Three Coulomb attractions of strengths 1, 1 and 6 between masses 1, 3 and ∞

In the 3D continuum (ħ = 1), three particles with masses 1, 3 and ∞ have
H = p₁²/2 + p₂²/6 − 1/r₁₂ − 1/r₁₃ − 6/r₂₃.
E is the bottom of the spectrum, with particle 3 fixed.

Final and intermediate bounds are rounded outwards (lower ones down, upper ones up), with their coefficients rounded in the safe direction and the minima after the result to the nearest. Gaps come from the printed bounds.

1. Pairs. If the momentum k is conjugate to a separation r, then ak² − g/r is a hydrogen atom, so at least −g²/(4a). A sum of such terms is at least the sum of their minima. If each particle splits its kinetic energy equally among its pairs, they get a = 1/3, 1/4, 1/12, and E ≥ −(1/(1/3) + 1/(1/4) + 36/(1/12))/4 = −109.75.

2. Better shares. Each of these momenta is conjugate to its pair's separation, and is squared using p₃ as a name for −p₁ − p₂:
k₁₂ = p₁, k₁₂² = p₁²
k₁₃ = 1.01p₁ + p₃/100, k₁₃² = 1.01p₁² + 0.0101p₂² − p₃²/100
k₂₃ = 0.985p₂ − 0.015p₃, k₂₃² = −0.014775p₁² + 0.985p₂² + 0.015p₃²
The kinetic energy is at least 0.249k₁₂² + 0.25k₁₃² + 0.166k₂₃², term by term:
p₁²: 0.249 + 1.01·0.25 − 0.014775·0.166 ≤ 1/2
p₂²: 0.0101·0.25 + 0.985·0.166 ≤ 1/6
p₃²: −0.01·0.25 + 0.015·0.166 ≤ 0
So E ≥ −(1/0.249 + 1/0.25 + 36/0.166)/4 = −13999/249 ≥ −56.23.

3. Local energy. The positive ψ = exp(−3r₁₂/4 − r₁₃ − 18r₂₃) cancels every 1/r, and by Barta's inequality E is at least the least value of
Hψ/ψ = −3/8 − 1/2 − 54 − (3/4)·cos θ₁ − (9/2)·cos θ₂,
where θᵢ is the triangle's angle at i. The cosine terms are largest on a line with particle 3 in the middle, where they give 9/2 + 3/4 = 21/4. So E ≥ −60.13.

4. A trial state. Any state's mean energy bounds E from above. Put r₁₂ = x + y, r₁₃ = x + z, r₂₃ = y + z, with volume r₁₂r₁₃r₂₃ dx dy dz. For the weight exp(−αx − βy − γz), let Π = αβγ. In units of 1/Π³, the overlap (the integral of 1) is 2(α + β + γ)(αβ + αγ + βγ) − 4Π, and the integral of 1/r₁₂ is 2α²β² + (α + β + γ)Π. By parts, ψ = e^(−F) has ⟨p²⟩ = ⟨∇²F⟩/2. Take ψ = exp(−r₁₃/2 − 4r₂₃).
ψ² has (α, β, γ) = (1, 8, 9), Π = 72 and overlap 2·18·89 − 4·72 = 2916. 1/r₁₂ gives 2·8² + 1296 = 1424, 1/r₁₃ gives 2·9² + 1296 = 1458 and 1/r₂₃ gives 2·72² + 1296 = 11664.
Then p₁² gives (1/2)·1458 = 729 and p₂² gives 4·11664 = 46656. The kinetic energy is (1/2)·729 + (1/6)·46656 = 16281/2 and the net attraction is 1424 + 1458 + 6·11664 = 72866.
Multiplying the exponents by λ gives ⟨H⟩ ≤ 2.7917λ² − 24.988λ. At λ ≈ 4.475, E ≤ −24.988²/(4·2.7917) ≤ −55.91.

Result: −56.23 ≤ E ≤ −55.91. Relative to the trial state's total binding, 55.91, the gaps are 96.3% (equal shares), 0.57% (tuned shares) and 7.5% (local energy). A large basis gives −55.97 (uncertified), 0.26 above the lower bound and 0.06 below the upper.

In the trial state at λ = 4.475, ⟨p₁²⟩ ≈ 5.0064, ⟨p₂²⟩ ≈ 320.41 and ⟨p₃²⟩ ≈ 325.42. The pair terms of step 2 then average:
12: 0.249·5.0064 − 2.1853 ≈ −0.94, against the minimum −1.00
13: 0.25·5.0384 − 2.2375 ≈ −0.98, against the minimum −1.00
23: 0.166·320.41 − 6·17.900 ≈ −54.21, against the minimum −54.22

Second case. Three particles with masses 1, 3 and ∞ have
H = p₁²/2 + p₂²/6 − 1/r₁₂ − 2/r₁₃ − 4/r₂₃.

1. Pairs. If each particle splits its kinetic energy equally among its pairs, they get a = 1/3, 1/4, 1/12, and E ≥ −(1/(1/3) + 4/(1/4) + 16/(1/12))/4 = −52.75.

2. Better shares. Each of these momenta is conjugate to its pair's separation, and is squared using p₃ as a name for −p₁ − p₂:
k₁₂ = 0.95p₁ − p₂/20, k₁₂² = 0.95p₁² + p₂²/20 − 0.0475p₃²
k₁₃ = p₁, k₁₃² = p₁²
k₂₃ = 0.95p₂ − p₃/20, k₂₃² = −0.0475p₁² + 0.95p₂² + p₃²/20
The kinetic energy is at least 0.175k₁₂² + 0.341k₁₃² + 0.166k₂₃², term by term:
p₁²: 0.95·0.175 + 0.341 − 0.0475·0.166 ≤ 1/2
p₂²: 0.05·0.175 + 0.95·0.166 ≤ 1/6
p₃²: −0.0475·0.175 + 0.05·0.166 ≤ 0
So E ≥ −(1/0.175 + 4/0.341 + 16/0.166)/4 ≥ −28.46.

3. Local energy. The positive ψ = exp(−3r₁₂/4 − 2r₁₃ − 12r₂₃) cancels every 1/r, and by Barta's inequality E is at least the least value of
Hψ/ψ = −3/8 − 2 − 24 − (3/2)·cos θ₁ − 3·cos θ₂,
where θᵢ is the triangle's angle at i. The cosine terms are largest on a line with particle 3 in the middle, where they give 3 + 3/2 = 9/2. So E ≥ −30.88.

4. A trial state. Take ψ = exp(−r₁₃ − 9r₂₃/2).
ψ² has (α, β, γ) = (2, 9, 11), Π = 198 and overlap 2·22·139 − 4·198 = 5324. 1/r₁₂ gives 2·18² + 4356 = 5004, 1/r₁₃ gives 2·22² + 4356 = 5324 and 1/r₂₃ gives 2·99² + 4356 = 23958.
Then p₁² gives 5324 and p₂² gives (9/2)·23958 = 107811. The kinetic energy is (1/2)·5324 + (1/6)·107811 = 41261/2 and the net attraction is 5004 + 2·5324 + 4·23958 = 111484.
Multiplying the exponents by λ gives ⟨H⟩ ≤ 3.875λ² − 20.939λ. At λ ≈ 2.702, E ≤ −20.939²/(4·3.875) ≤ −28.28.

Result: −28.46 ≤ E ≤ −28.28. Relative to the trial state's total binding, 28.28, the gaps are 86.5% (equal shares), 0.64% (tuned shares) and 9.2% (local energy). A large basis gives −28.33 (uncertified).

In the trial state at λ = 2.702, ⟨p₁²⟩ ≈ 7.3008, ⟨p₂²⟩ ≈ 147.84 and ⟨p₃²⟩ ≈ 155.14. The pair terms of step 2 then average:
12: 0.175·6.9586 − 2.5396 ≈ −1.32, against the minimum −1.43
13: 0.341·7.3008 − 2·2.7020 ≈ −2.91, against the minimum −2.93
23: 0.166·147.86 − 4·12.159 ≈ −24.09, against the minimum −24.10